Delsarte–Yudin and Cohn–Woo three-point bounds for 26 particles on the sphere S⁴ with the logarithmic repulsion −ln r

N = 26 classical particles lie on the unit sphere in ℝ⁵, and r is the chord between two. The energy E sums −ln r over all 325 pairs, and E₀ is its minimum.

Bounds are rounded outwards (lower ones down, upper ones up). The percentages that pairs and triples leave or close come from the printed bounds, and shares of the slack are rounded so that they add up.

With t = x·y = 1 − r²/2, a pair has f(t) = −½ ln(2 − 2t). The zonal polynomials of S⁴ are P₁ = t, P₂ = (5t² − 1)/4, P₃ = (7t³ − 3t)/4, P₄ = (21t⁴ − 14t² + 1)/8, P₅ = (33t⁵ − 30t³ + 5t)/8, … By the addition theorem, each structure factor S_k = 1 + (1/13) Σ_pairs P_k(t) is a sum of squares. For h = Σ c_k P_k,
E = 338 c₀ − 13 h(1) + Σ_pairs (f − h) + 13 Σ_(k≥1) c_k S_k,
so E₀ ≥ 338 c₀ − 13 h(1) if h ≤ f and c₁, c₂, … ≥ 0.

Where should h touch f? The uniform moments are ⟨t^j⟩ = 0, 1/5, 0, 3/35, 0, … If S₁ to S_m vanished, a particle's 25 partners would have Σ t^j = 26⟨t^j⟩ − 1 = −1, 21/5, −1, 43/35, −1, … up to j = m. Rule m, the Gauss or Radau quadrature for these sums, puts w partners at each root t of a polynomial. As f's derivatives are nonnegative, its Hermite interpolant there is an h ≤ f. Each has c_k ≥ 0, and proves E₀ ≥ 13 Σ w f. The last column is the rule's own 1 + Σ w P_(m+1)(t), which no real configuration can make negative. All entries are calculated from the unrounded t and w.
m | polynomial | t (w) | f(t) | lower bound | S_(m+1)
1 | 25t + 1 | −1/25 (25) | −0.3662 | −119.1 | −5.2
2 | (t + 1)(15t − 2) | −1 (3.82), 2/15 (21.18) | −0.6931, −0.2750 | −110.17 | −4.9
3 | 25t² + 5t − 4 | −0.512 (10.68), 0.312 (14.32) | −0.5534, −0.1594 | −106.506 | −0.94
4 | (t + 1)(14t² + t − 2) | −1 (0.71), −0.415 (11.39), 0.344 (12.9) | −0.6931, −0.5203, −0.1358 | −106.186 | 0.88
At m = 5, 21t³ + 35t² + t − 5 has a root outside (−1, 1). Rule 4 has S₆ = 3.7, S₇ = −0.26, S₈ = 0.50, S₉ = 0.55, S₁₀ = 2.0. Imposing S_k ≥ 0 up to k = 18 gives −106.181.

For an explicit h of degree 4, round the nodes to −1, −0.4, −0.4, 0.3, 0.3 (doubled where h is tangent). Calculated unrounded and shown to 5 decimals, f's divided differences are
order 0: −0.69315, −0.51481, −0.51481, −0.16824, −0.16824
order 1: 0.29723, 0.35714, 0.49511, 0.71429
order 2: 0.09986, 0.19709, 0.31312
order 3: 0.07479, 0.16575
order 4: 0.06997
h = −0.69315 + 0.29723(t + 1) + 0.09986(t + 1)(t + 0.4) + 0.07479(t + 1)(t + 0.4)² + 0.06997(t + 1)(t + 0.4)²(t − 0.3)
= −0.34737 + 0.49987t + 0.26387t² + 0.17975t³ + 0.06997t⁴
= −0.2886 + 0.57691 P₁ + 0.24841 P₂ + 0.10271 P₃ + 0.02665 P₄.
Here f − h = (t + 1)(t + 0.4)²(t − 0.3)² f⁽⁵⁾(ξ)/120 ≥ 0, h(1) = 0.6661 and E₀ ≥ −106.21.

Could real particles follow rule 4? Call its shells A, B, C. The polynomials ℓ_a = Σ ℓ_ak P_k that are 1 on shell a and 0 on the others are 0.0727 + 0.0909 P₁ + 1.0182 P₂, 0.3242 − 1.4779 P₁ − 1.8022 P₂, 0.603 + 1.387 P₁ + 0.784 P₂. Sums of their products would be uniform averages, so a pair in shell c, at t, would carry 26 Σ ℓ_ak ℓ_bk P_k(t)/n_k − ℓ_a(1)δ_bc − ℓ_b(1)δ_ac triangles with the other sides a and b, where n_k = 1, 5, 14 counts harmonics. The table uses the unrounded t and ℓ, and takes each triangle on one of its sides.
ab on c | Gram determinant | count
AA on A | −4 | −0.344
AB on A | −2.003 | 0.86
AC on A | −0.43 | −0.807
BB on A | −0.69 | −2.593
BC on A | −0.005 | 13.119
CC on A | −0.473 | 0.593
BB on B | 0.339 | 3.72
BC on B | 0.655 | 6.827
CC on B | 0.493 | 5.261
CC on C | 0.726 | 7.231
The count is negative for AA on A, AC on A and BB on A. The count is positive, although a negative determinant forbids the triangle, for AB on A, BC on A and CC on A.

For three distinct particles x, y, z let u = x·y, v = x·z, p = y·z − uv and q = (1 − u²)(1 − v²). The zonal polynomials of the azimuths about x become Q₀ = 1, Q₁ = p, Q₂ = (4p² − q)/3, Q₃ = 2p³ − pq, Q₄ = (16p⁴ − 12p²q + q²)/5, Q₅ = (16p⁵ − 16p³q + 3pq²)/3, … Averaged over triples, M_k[i, j] = 24⟨u^i v^j Q_k⟩ + ⟨u^(i+j) (1 − u²)^k⟩ is positive semidefinite, by the same addition theorem, and the Gram determinant requires q ≥ p². A semidefinite program adds this up to total degree D, and interval arithmetic verifies its bound.
D | moments | nearest shells t (w) with w > 0.06, uncertified | lower bound | seconds
8 | 40 | −1 (0.3), −0.88 (0.7), −0.4 (11.2), 0.26 (1.1), 0.35 (11.7) | −106.158 | 0.1
10 | 66 | …, −0.82 (0.7), −0.46 (6.6), −0.29 (4.7), 0.34 (12), 0.47 (0.5) | −106.1272 | 0.3
12 | 101 | …, −0.7 (1.3), −0.41 (7.8), −0.26 (2.8), 0.21 (1.1), 0.36 (11.5) | −106.1178 | 2.3
14 | 146 | …, −0.66 (1.7), −0.38 (9.1), −0.21 (0.9), 0.23 (1.9), 0.37 (10.8) | −106.1102 | 5.6
16 | 203 | …, −0.42 (5.6), −0.3 (4.1), 0.05 (1.1), 0.34 (7.8), 0.39 (4) | −106.1012 | 17

The best of 1000 numerical descents has, numerically, 5 kinds of site (8 + 8 + 6 + 2 + 2), with t from −1 to 0.494. Its verified energy gives −106.1012 ≤ E₀ ≤ −106.0458. Random positions average −89.86, so the correlation energy (the amount that the upper bound saves) is 16.19. Pairs alone leave 0.84% of the correlation energy. Triples close 17.0% of that at D = 8, 39.8% at D = 10, 46.7% at D = 12, 52.4% at D = 14 and 59.0% at D = 16, leaving 0.34%.

At D = 10 the gain over pairs (uncertified) falls to 95% without M₀, 15% without M₁, 37% without M₂ and 21% without M₃. It stays above 95% without any one of q ≥ p², M₄ and M₅. At D = 16, S₁ to S₈ are 0, 0.00055, 0, 0.068, 1.1, 2.9, 0.39, 0.56 in the relaxed optimum (where 0 means under 10⁻⁴) and 0, 0.0026, 0.0011, 0.10, 1.2, 2.7, 0.38, 0.68 in the trial. On the trial, the certificate's slack comes from penalized triangles (43%), M₂ (15%), M₄ (12%), M₁ (11%), M₃ (9%), M₇ (7%) and smaller terms (3%). No pair's slack can exceed the gap, so interval bounds on it show that a ground state has every r ≥ 0.33.